A Delsarte–Yudin test of 4 mutually unbiased bases in dimension 9 as a ground state of exp(−4r²) on ℂP⁸

N = 36 pure states of a system with 9 levels act as classical particles. Unit vectors x and y have the distance r = √(1 − |⟨x,y⟩|²). The energy E sums exp(−4r²) over all 630 pairs, and E₀ is its minimum. The candidate is 4 of the 10 mutually unbiased bases that are known to exist here.

Bounds are rounded outwards (lower ones down, upper ones up). Unlike other decimals, differences from a bound (also as percentages) use its printed value.

A vector is orthogonal to the 8 others of its basis, and has squared overlap 1/9 with the 27 in other bases.

With t = |⟨x,y⟩|², a pair has f(t) = exp(4t − 4). The zonal polynomials of ℂP⁸ are P₁ = (9t − 1)/8, P₂ = (55t² − 20t + 1)/36, P₃ = (286t³ − 198t² + 33t − 1)/120, … Decimals are calculated from unrounded values, and then rounded.
t | partners n | f | P₁ | P₂ | P₃
0 | 8 | 0.0183156 | −1/8 | 1/36 | −1/120
1/9 | 27 | 0.0285655 | 0 | −11/729 | 56/10935
So E/N = ½ Σ n f = 0.458897. The candidate's structure factors S_k = 1 + Σ n P_k are S₁ = 0, S₂ = 22/27, S₃ = 434/405, so it's a 1-design. Any configuration's S_k are sums of squares, and for h = Σ c_k P_k,
2E/N = 36c₀ − h(1) + Σ n (f − h) + Σ_(k≥1) c_k S_k.
A bound needs h ≤ f and c₁, c₂, … ≥ 0.

Interpolating f at its own 0, 1/9, 1/9 gives Newton coefficients 0.0183156, 0.0922488, 0.198119, and h = 0.0305222 + 0.12647 P₁ + 0.129678 P₂. It proves E₀/N ≥ 0.40606, and misses the candidate by (c₂S₂)/2 ≈ 0.0528.

With S₁ = 0 the 35 partners have the mean t = 3/35, so Jensen's inequality suggests a tangent there. At t = 3/35, f = 0.0258061 and f′ = 0.103225, so the tangent is h = 0.0284277 + 0.0917552 P₁. The slack f − h = (t − 3/35)² f⁽²⁾(ξ)/2 is nonnegative, like every derivative of f. Hence E₀/N ≥ (36c₀ − h(1))/2 ≈ (36 × 0.0284277 − 0.120183)/2, and
0.45160 ≤ E₀/N ≤ 0.45890.

These bounds differ by 0.00730, which is 8.0% of the 0.0916 saved over random positions. Of the slack, 74.5% comes from t = 0 and 25.5% from t = 1/9. The candidate is not a ground state: numerical descent reaches a verified E/N ≤ 0.45188, which is below the candidate's E/N by 0.00702, or 96% of the gap. So 0.45160 ≤ E₀/N ≤ 0.45188.